Sums of squares for a spin-½ chain with XZX, X and Z terms

Each site n ∈ ℤ has a spin ½, with Pauli matrices Xₙ, Yₙ, Zₙ, and

H = Σₙ [−XₙZₙ₊₁Xₙ₊₂ − 0.75 Xₙ − Zₙ].

Bound the ground-state energy per site, e, by writing H as a constant plus squares.

Bounds are rounded outwards (lower ones down, upper ones up). Gaps come from the printed numbers.

Term by term, e ≥ −2.75. Anticommuting terms do better: (−X₁Z₂X₃ − Z₁)² = 2, which leaves −0.75X₁, so e ≥ −√2 − 0.75 ≥ −2.165.

A square A†A has a nonnegative mean, and a Pauli string's lies in [−1, 1]. Write ≃ for equality once summed over translates.
A = 12 − 6X₃ − 2Z₃ − 2X₂Z₃ − 3Z₂Z₃ − 3X₁X₃ − 6X₂Z₃X₄ has A†A = 242 + 36X₁ + 8X₂ + 12Z₂ − 144X₃ − 48Z₃ + 24X₄ − 48X₂Z₃ − 72Z₂Z₃ − 72X₁X₃ + 24X₂X₄ − 144X₂Z₃X₄ ≃ 242 − 76X₁ − 36Z₁ − 48X₁Z₂ − 72Z₁Z₂ − 48X₁X₃ − 144X₁Z₂X₃.
B = 4 − 7Z₃ − 7iY₂Z₃ + 12Z₂Z₃ − 3X₁X₃ − 7iX₁Y₃ − 3X₁Z₂X₃ has B†B = 325 − 168X₂ − 150Z₂ − 98Z₃ + 54Z₂Z₃ + 74X₁X₃ + 42X₁Y₂Y₃ − 192X₁Z₂X₃ ≃ 325 − 168X₁ − 248Z₁ + 54Z₁Z₂ + 74X₁X₃ + 42X₁Y₂Y₃ − 192X₁Z₂X₃.
C = 4 − X₃ − 5Z₃ + 2X₂Z₃ + 2Z₂Z₃ − 3X₁Z₂X₃ has C†C = 59 − 20X₂ − 20Z₂ − 8X₃ − 40Z₃ + 6X₁Z₂ + 16X₂Z₃ + 16Z₂Z₃ − 12X₁Y₂Y₃ − 24X₁Z₂X₃ ≃ 59 − 28X₁ − 60Z₁ + 22X₁Z₂ + 16Z₁Z₂ − 12X₁Y₂Y₃ − 24X₁Z₂X₃.
The summand of H is then ≃ 0.003 A†A + 0.00195 B†B + 0.0068 C†C − 1.76095 − 0.004 X₁ − 0.0004 Z₁ − 0.0056 X₁Z₂ + 0.0019 Z₁Z₂ − 0.0003 X₁X₃ − 0.0003 X₁Y₂Y₃ − 0.0304 X₁Z₂X₃, so e ≥ −1.80385, after subtracting the sizes of the leftover strings.

Matrix-product states of bond dimension χ give e ≤ −1.7167 (χ = 2) and −1.71786 (χ = 4 to 32). From its unrounded means, the best has ⟨A†A⟩ = 8.7, ⟨B†B⟩ = 8.66 and ⟨C†C⟩ = 3.56. With their weights these contribute 0.0261 + 0.0169 + 0.0242 = 0.0672 to its excess of about 0.0860 over −1.80385, and the leftover strings the rest. The best product state found has −1.59606, which puts the correlation energy at about 0.12180. Gaps to −1.71786 below are fractions of that.

A semidefinite program finds the best squares built from all strings, of limited length, in a window of sites, with leftover terms of H bounded by their size:

most factors | most sites spanned | window | strings | e ≥ | gap | time
1 | 1 | 4 | 13 | −2.25001 | 437% | 0.02 s
1 | 1 | 12 | 37 | −2.25001 | 437% | 0.04 s
2 | 2 | 4 | 40 | −1.736 | 15% | 0.03 s
2 | 2 | 10 | 112 | −1.7191 | 1.0% | 0.4 s
2 | 3 | 6 | 100 | −1.7199 | 1.7% | 0.3 s
3 | 3 | 4 | 112 | −1.736 | 15% | 0.2 s
3 | 3 | 6 | 208 | −1.7199 | 1.7% | 2 s
2 | 3 | 10 | 184 | −1.71809 | 0.19% | 3 s

So −1.71809 ≤ e ≤ −1.71786. The lower bound comes from the row (2, 3, 10), by a separate certificate that is not printed. The row (2, 2, 10) falls from −1.7191 to −1.7217 when the squares may not use YₙXₙ₊₁ anywhere, −1.7217 without XₙYₙ₊₁, −1.7205 without XₙXₙ₊₁, −1.7205 without Xₙ, −1.7201 without Yₙ, −1.7197 without XₙZₙ₊₁, −1.7197 without ZₙXₙ₊₁ and −1.7194 without YₙZₙ₊₁. Other strings, which it uses no more than these, were not tested.

uncertified mean | best row's optimum | trial state
XₙZₙ₊₁Xₙ₊₂ | 0.601 | 0.601
Xₙ | 0.688 | 0.689
Zₙ | 0.601 | 0.601
XₙZₙ₊₁ | 0.569 | 0.569
ZₙZₙ₊₁ | 0.285 | 0.284
XₙXₙ₊₂ | 0.522 | 0.521
XₙYₙ₊₁Yₙ₊₂ | 0.231 | 0.232